Squares of differential operators for a quartic dispersion

(a) On the line, with p = −i d/dx, let H = p⁴ + px²p + (1/2)x⁴ − (1/2)x². Enclose E₀, the infimum of ⟨H⟩.
(b) As in (a), with H = p⁴ + px²p + (1/2)x⁴ − x².

Bounds are rounded outwards (lower ones down, upper ones up). Gaps and percentages come from the rounded numbers as printed.

(a) H is real, so take ψ real. Products are reduced by parts: ∫fψψ′ = −½∫f′ψ², ∫fψ′ψ″ = −½∫f′ψ′² and ∫fψψ″ = ∫(½f″ψ² − fψ′²).

The squares
  ‖ψ″ − (1/2)x²ψ + (3/4)ψ‖² = ⟨p⁴ + px²p − (3/2)p² + (1/4)x⁴ − (3/4)x² − 7/16⟩
  (1/4)‖x²ψ − (5/6)ψ‖² = ⟨(1/4)x⁴ − (5/12)x² + 25/144⟩
  (3/2)‖ψ′ + (2/3)xψ‖² = ⟨(3/2)p² + (2/3)x² − 1⟩
add up to ⟨H − 91/72⟩, so E₀ ≥ 91/72 > 1.263.

Mixing xψ′ into the squares does better:
  ‖ψ″ + (11/16)x²ψ + (3/2)xψ′ + (3/4)ψ‖² = ⟨p⁴ + (7/8)px²p − 3p² + (121/256)x⁴ − (33/16)x² + 13/16⟩
  (7/256)‖x²ψ + (8/7)xψ′ − (4/7)ψ‖² = ⟨(1/28)px²p + (7/256)x⁴ − (1/8)x² + 3/112⟩
  (5/56)‖xψ′ + (1/5)ψ‖² = ⟨(5/56)px²p − 1/70⟩
  3‖ψ′ + (3/4)xψ‖² = ⟨3p² + (27/16)x² − 9/4⟩
These add up to ⟨H − 57/40⟩, so E₀ ≥ 57/40 = 1.425.

The state e^(−3x²/8) has ⟨p⁴⟩ = 27/64, ⟨px²p⟩ = 3/4, ⟨x⁴⟩ = 4/3 and ⟨x²⟩ = 2/3, so E₀ ≤ 27/64 + 3/4 + 2/3 − 1/3 = 289/192 < 1.506.

So 1.425 ≤ E₀ ≤ 1.506, a gap of 7.2% of the height above the least value of H's Weyl symbol (1.12). Numerically (uncertified) E₀ ≈ 1.4966. On the same scale the lower bounds 1.263 and 1.425 miss it by 21% and 6.4%, and the upper by 0.84%.

(b) The squares
  ‖ψ″ − (1/2)x²ψ + (2/3)ψ‖² = ⟨p⁴ + px²p − (4/3)p² + (1/4)x⁴ − (2/3)x² − 5/9⟩
  (1/4)‖x²ψ − (4/3)ψ‖² = ⟨(1/4)x⁴ − (2/3)x² + 4/9⟩
  (4/3)‖ψ′ + (1/2)xψ‖² = ⟨(4/3)p² + (1/3)x² − 2/3⟩
add up to ⟨H − 7/9⟩, so E₀ ≥ 7/9 > 0.777.

The state e^(−x²/3) has ⟨p⁴⟩ = 1/3, ⟨px²p⟩ = 3/4, ⟨x⁴⟩ = 27/16 and ⟨x²⟩ = 3/4, so E₀ ≤ 1/3 + 3/4 + 27/32 − 3/4 = 113/96 < 1.178.

So 0.777 ≤ E₀ ≤ 1.178, a gap of 35% of the height above the least value of H's Weyl symbol (1.16). Numerically (uncertified) E₀ ≈ 1.1601. On the same scale the lower bound misses it by 33%, and the upper by 1.5%.